Necessary and sufficient conditions for the finite-range well 2 − r to bind

In the continuum in three dimensions, H = −∇² − g v(r) (ħ = 1, mass ½), with v(r) = 2 − r for r < 1 and v = 0 beyond. For angular momenta ℓ = 0, 1, 4, 5, 6, 7 and 15, bound the coupling at which the first bound state appears.

Bounds and their coefficients are rounded outwards (lower bounds down, sufficient couplings up). The table of lower bounds and the errors come from the printed numbers.

With t = ln r and λ = ℓ + ½, a sector binds exactly when some w(t), which stands for √r times the radial function, has ∫(w′² + λ²w²) dt < g∫q w² dt, where q = r²v. Hölder's inequality and the sharp Sobolev inequality on the line then require g^p I(p) ≥ C(2λ)^(2p−1), with I(p) = ∫q^p dt and C = p^p Γ(p)²/((p − 1)^(p−1) Γ(2p)) (Glaser–Martin–Grosse–Thirring). p = 1 is Bargmann's condition.

I(1) = ∫₀¹ [2r − r²] dr = 1 − 1/3 = 2/3 ≈ 0.666667, so g ≥ 3λ
I(5/4) ≈ 0.549928, so g ≥ 4.1602λ^(6/5)
I(3/2) ≈ 0.469964, so g ≥ 4.2247λ^(4/3)
I(2) = ∫₀¹ [4r³ − 4r⁴ + r⁵] dr = 1 − 4/5 + 1/6 = 11/30 ≈ 0.366667, so g ≥ 3.8138λ^(3/2)
I(3) = ∫₀¹ [8r⁵ − 12r⁶ + 6r⁷ − r⁸] dr = 4/3 − 12/7 + 3/4 − 1/9 = 65/252 ≈ 0.257937, so g ≥ 3.0334λ^(5/3)
I(4) = ∫₀¹ [16r⁷ − 32r⁸ + 24r⁹ − 8r¹⁰ + r¹¹] dr = 2 − 32/9 + 12/5 − 8/11 + 1/12 = 397/1980 ≈ 0.200505, so g ≥ 2.5642λ^(7/4)
I(6) = ∫₀¹ [64r¹¹ − 192r¹² + 240r¹³ − 160r¹⁴ + 60r¹⁵ − 12r¹⁶ + r¹⁷] dr = 16/3 − 192/13 + 120/7 − 32/3 + 15/4 − 12/17 + 1/18 = 7795/55692 ≈ 0.139966, so g ≥ 2.0705λ^(11/6)
p → ∞ is Hardy's bound. q peaks at r = 1, and q ≤ 1 gives g ≥ λ².

The resulting lower bounds on g are:
ℓ | p = 1 | 5/4 | 3/2 | 2 | 3 | 4 | 6 | ∞
0 | 1.50 | 1.810 | 1.67 | 1.34 | 0.955 | 0.762 | 0.581 | 0.250
1 | 4.50 | 6.76 | 7.25 | 7.00 | 5.96 | 5.21 | 4.35 | 2.25
4 | 13.5 | 25.2 | 31.3 | 36.4 | 37.2 | 35.6 | 32.6 | 20.2
5 | 16.5 | 32.1 | 41.0 | 49.1 | 51.9 | 50.6 | 47.1 | 30.2
6 | 19.5 | 39.3 | 51.2 | 63.2 | 68.6 | 67.8 | 64.0 | 42.2
7 | 22.5 | 46.6 | 62.0 | 78.3 | 87.1 | 87.1 | 83.2 | 56.2
15 | 46.5 | 111 | 163 | 232 | 292 | 310 | 315 | 240

As v never rises, the s wave also needs √g ∫√v dr ≥ π/2 (Calogero–Cohn), and ∫√v dr ≈ 1.21895 gives g ≥ 1.66. Martin's s-wave condition is g² ∫v dr ∫r²v dr ≥ 1. Here ∫v dr = 2 − 1/2 = 3/2 = 1.5 and ∫r²v dr = 2/3 − 1/4 = 5/12 ≈ 0.416667, so g ≥ 1.26.

Any trial w gives a sufficient coupling, the left side's integral over the right's. Calogero's has a kink at r = R, and the Sobolev optimizers are smooth.
ℓ = 0: √min(r/R, R/r) with R = 0.7 gives 1/0.48242, or 2.08. √sech(ln(r/0.62)) gives (3π/8)/0.603484, or 1.953.
ℓ = 1: min(r/R, R/r)^(3/2) with R = 0.76 gives 3/0.31465, or 9.54. √sech(3 ln(r/0.71)) gives (9π/8)/0.444919, or 7.95.
ℓ = 4: min(r/R, R/r)^(9/2) with R = 0.84 gives 9/0.15693, or 57.4. sech²(9 ln(r/0.76)/4) gives (72/5)/0.346876, or 41.52.
ℓ = 5: min(r/R, R/r)^(11/2) with R = 0.86 gives 11/0.13470, or 81.7. sech²(11 ln(r/0.78)/4) gives (88/5)/0.307139, or 57.31.
ℓ = 6: min(r/R, R/r)^(13/2) with R = 0.86 gives 13/0.11821, or 110.0. sech²(13 ln(r/0.8)/4) gives (104/5)/0.275330, or 75.6.
ℓ = 7: min(r/R, R/r)^(15/2) with R = 0.87 gives 15/0.10530, or 142.5. sech²(15 ln(r/0.81)/4) gives 24/0.249457, or 96.3.
ℓ = 15: min(r/R, R/r)^(31/2) with R = 0.91 gives 31/0.056434, or 550. sech⁵(31 ln(r/0.84)/10) gives (15872/231)/0.200796, or 342.2.

A validated node count gives the true thresholds, and relative errors are measured from the middle of its interval. The table has them for the better upper bound and for the best finite p above. Its last columns share out the latter's loss, unless that is negligible, between the two inequalities, in the true state (uncertified).
ℓ | between | upper bound's error | p | its error | Hölder's share | Sobolev's
0 | 1.8959 and 1.8960 | 3.0% | 5/4 | 4.5% | 90% | 10%
1 | 7.828 and 7.829 | 1.6% | 3/2 | 7.4% | 85% | 15%
4 | 40.699 and 40.700 | 2.0% | 3 | 8.6% | 85% | 15%
5 | 56.378 and 56.379 | 1.7% | 3 | 7.9% | 85% | 15%
6 | 74.34 and 74.35 | 1.7% | 3 | 7.7% | 84% | 16%
7 | 94.56 and 94.57 | 1.8% | 3 | 7.9% | 83% | 17%
15 | 335.71 and 335.72 | 1.9% | 6 | 6.2% | 82% | 18%